Casimir inequalities for the spin-(2, ½) Heisenberg two-leg ladder

Each cell n ∈ ℤ has spins aₙ and bₙ of lengths 2 and ½ (ħ = 1), and

H = Σₙ [2 (aₙ·aₙ₊₁ + bₙ·bₙ₊₁) + aₙ·bₙ].

Bound the ground-state energy per cell, e, in exact rationals by adding angular momenta.

Bounds and percentage ranges are rounded outwards (lower ends down, upper ends up), but a fraction's decimal after ≈ is rounded to the nearest. The gap and percentages come from the printed bounds.

Averaged over n, let x = ⟨aₙ·aₙ₊₁⟩, y = ⟨bₙ·bₙ₊₁⟩ and z = ⟨aₙ·bₙ⟩, so that e = 2x + 2y + z. A block here is two groups of spins, with one coupling inside each and one between them. The pairs in a group of total length A add up to [A(A + 1) − Σs(s + 1)]/2, and groups of lengths A ≥ B have a scalar product in [−B(A + 1), AB]. A block's lowest level is a linear inequality on the means, and a linear program combines these.

Single bonds give x ≥ −6, y ≥ −3/4 and z ≥ −3/2, so e ≥ −12 − 3/2 − 3/2 = −15.

Blocks of three spins:
- a₂·(a₁ + a₃) ≥ −2×(4 + 1), so x ≥ −5 (the last optimum had −6).
- b₂·(b₁ + b₃) ≥ −½×(1 + 1), so y ≥ −1/2 (was −3/4).
- b₂·(b₁ + a₂) ≥ −½×(5/2 + 1), so y + z ≥ −7/4 (was −9/4).
Then e = 2x + y + (y + z) ≥ −10 − 1/2 − 7/4 = −49/4 = −12.25. An optimal point is x = −5, y = −1/2, z = −5/4.

Blocks of four spins:
- b₂·(b₁ + a₂ + b₃) ≥ −½×(3 + 1), so 2y + z ≥ −2 (was −9/4).
Then e = 2x + (2y + z) ≥ −10 − 2 = −12. An optimal point is x = −5, y = −1/2, z = −1. Such blocks of five or six gain nothing in x, y and z alone.

All two-group blocks of up to six among seven consecutive spins (ordered a₁, b₁, a₂, …), with 10 unknowns, stay at −12.

From above, take products of blocks in which two groups at full length are coupled to their least total spin. The projection theorem gives the moments, and a bond between blocks has their product. Periods of 1, 2, 3 and 4 cells were searched.
- Single spins, repeated every two cells: point a₁, b₂ up and b₁, a₂ down. Then x = −4, y = −1/4 and z = −1, so e ≤ −19/2 = −9.5.
- Pairs: nothing lower was found.
- Up to five spins, repeated every four cells: couple a₂ + b₃ + a₄ (spin 9/2) with a₃ to total spin 5/2, pointing down, so that, for example, ⟨a₃·b₃⟩ = −11/9, ⟨a₂·a₃⟩ = −44/9, ⟨bᶻ₃⟩ = −55/126, ⟨aᶻ₂⟩ = −110/63 and ⟨aᶻ₃⟩ = 10/7; point a₁, b₂, b₄ up and b₁ down. Then x = (−2×220/63 − 2×44/9)/4 = −88/21, y = (−2×1/4 − 2×55/252)/4 = −59/252 and z = (−1 − 2×55/63 − 11/9)/4 = −125/126, so e ≤ −620/63 ≈ −9.8413.

Numerically, locally translation-invariant density matrices on 7 spins certify e ≥ −11.647 (0.7 s for the best cluster tried), and a matrix-product state of bond dimension 32 certifies e ≤ −11.185 (1 s). The gap between the rational bounds −12 and −620/63 is 2.16, about 19% of |e| ≈ 11.185. By the numerical bounds, the rational lower bound's own error is 16 to 38% of that gap.

The matrix-product state has x = −4.692, y = −0.375 and z = −1.051 (uncertified). Its excess over −12, which includes its own error, is the sum of each inequality's slack times its multiplier:

inequality | slack | multiplier | product
x ≥ −5 | 0.308 | 2 | 0.616
2y + z ≥ −2 | 0.199 | 1 | 0.199

These products, from the rounded means, add up to 0.815.

With coupling J on the z bonds, e = 2x + 2y + Jz. Other blocks then matter too:
- a₂·(a₁ + b₂ + a₃) ≥ −2×(9/2 + 1), so 2x + z ≥ −11.

J | optimal x, y, z | e ≥
0 to 2 | −5, −1/2, −1 | −11 − J
2 to 8 | −19/4, −1/4, −3/2 | −10 − (3/2)J